Bound states of a waveguide link with two leads

· · A B ·
· · C D E
· F G · ↓
← H · · ·

A to H are unit squares. Each arrow continues its row or column to infinity. With hard walls, bound the eigenvalues λₙ of −∇² below the continuum.

Bounds are rounded outwards (lower ones down, upper ones up). Gaps and binding energies come from the printed numbers.

The leads are 1 wide, so the continuum's edge is π² = 9.869604. Hersch's method gives each shared border its own number p, and adds p∫ψ² over that border to the energy on one side and −p∫ψ² on the other, which changes nothing in total. Each piece then separates into intervals with these Robin coefficients at their ends (∞ at walls), and λ₁ is at least the lowest piece's level. The table gives each interval's two coefficients and its ground state, with rounded constants and coordinates measured within the piece, and adds up the exact levels, each rounded down.

piece | x ends: ground state | y ends: ground state | level ≥
A | (∞, −0.2): sin(1.43x) | (−0.2, ∞): sin(1.43(1−y)) | 2.05 + 2.05 = 4.10
B | (0.2, ∞): sin(1.69(1−x)) | (−0.6, ∞): sin(1.05(1−y)) | 2.85 + 1.10 = 3.95
C | (∞, 0.3): sin(1.74x) | (1.1, 0.2): cos(1.02y − 0.82) | 3.03 + 1.03 = 4.06
D | (−0.3, 1.4): sin(0.702(1−x) + 0.46) | (∞, 0.6): sin(1.88y) | 0.49 + 3.53 = 4.02
E | (−1.4, ∞): sinh(1.14(1−x)) | (2.41, ∞): sin(2.37(1−y)) | −1.31 + 5.59 = 4.28
F | (∞, −1.2): sinh(0.790x) | (1.4, ∞): sin(2.15(1−y)) | −0.63 + 4.61 = 3.98
G | (1.2, ∞): sin(2.09(1−x)) | (∞, −1.1): sinh(0.553y) | 4.37 − 0.31 = 4.06
H | (2.41, ∞): sin(2.37(1−x)) | (∞, −1.4): sinh(1.14y) | 5.59 − 1.31 = 4.28

The leads at E and H, with p = −2.41, have π² − 2.41² ≥ 4.06. So λ₁ ≥ 3.95.

Cutting off a lead 1.5 widths down with a Robin wall of coefficient κ leaves a tail that costs at least its threshold minus κ². So λₙ is at least the smaller of that and the cut region's n-th level, which finite elements bound by Lehmann–Goerisch. The same functions, with tails that decay at the rate κ, give upper bounds. Binding is the edge minus the upper bound.

n | κ | lower | upper | binding/edge | gap/binding
1 | 2.326 | 4.45358 | 4.45361 | 54.9% | 0.00055%
2 | 1.325 | 8.11160 | 8.11210 | 17.8% | 0.028%
3 | 0.9271 | 9.00958 | 9.00975 | 8.71% | 0.020%
4 | 0.3853 | 9.72078 | 9.72104 | 1.51% | 0.18%

Neumann cuts at the arrows' tails leave level 5 at or above 11.97, so exactly four levels lie below the edge. The maps give the trial probabilities in percent (uncertified), with the sign of ψ, or ± where both signs matter.

n = 1, with under 1% in the leads:
 · 20 21  ·
 · 28 29  1
<1  1  ·  ·
<1  ·  ·  ·

n = 2, with 6% in the leads:
  ·  −1  −2   ·
  ·  +7  −2  −1
+34 +25   ·   ·
+22   ·   ·   ·

n = 3, with 22% in the leads:
  ·  −7  ±1   ·
  ·  −6 +19 +40
 +2  <1   ·   ·
 +3   ·   ·   ·

n = 4, with 35% in the leads:
  ·  +4  +8   ·
  · −14  ±2  −2
 ±2 −16   ·   ·
+17   ·   ·   ·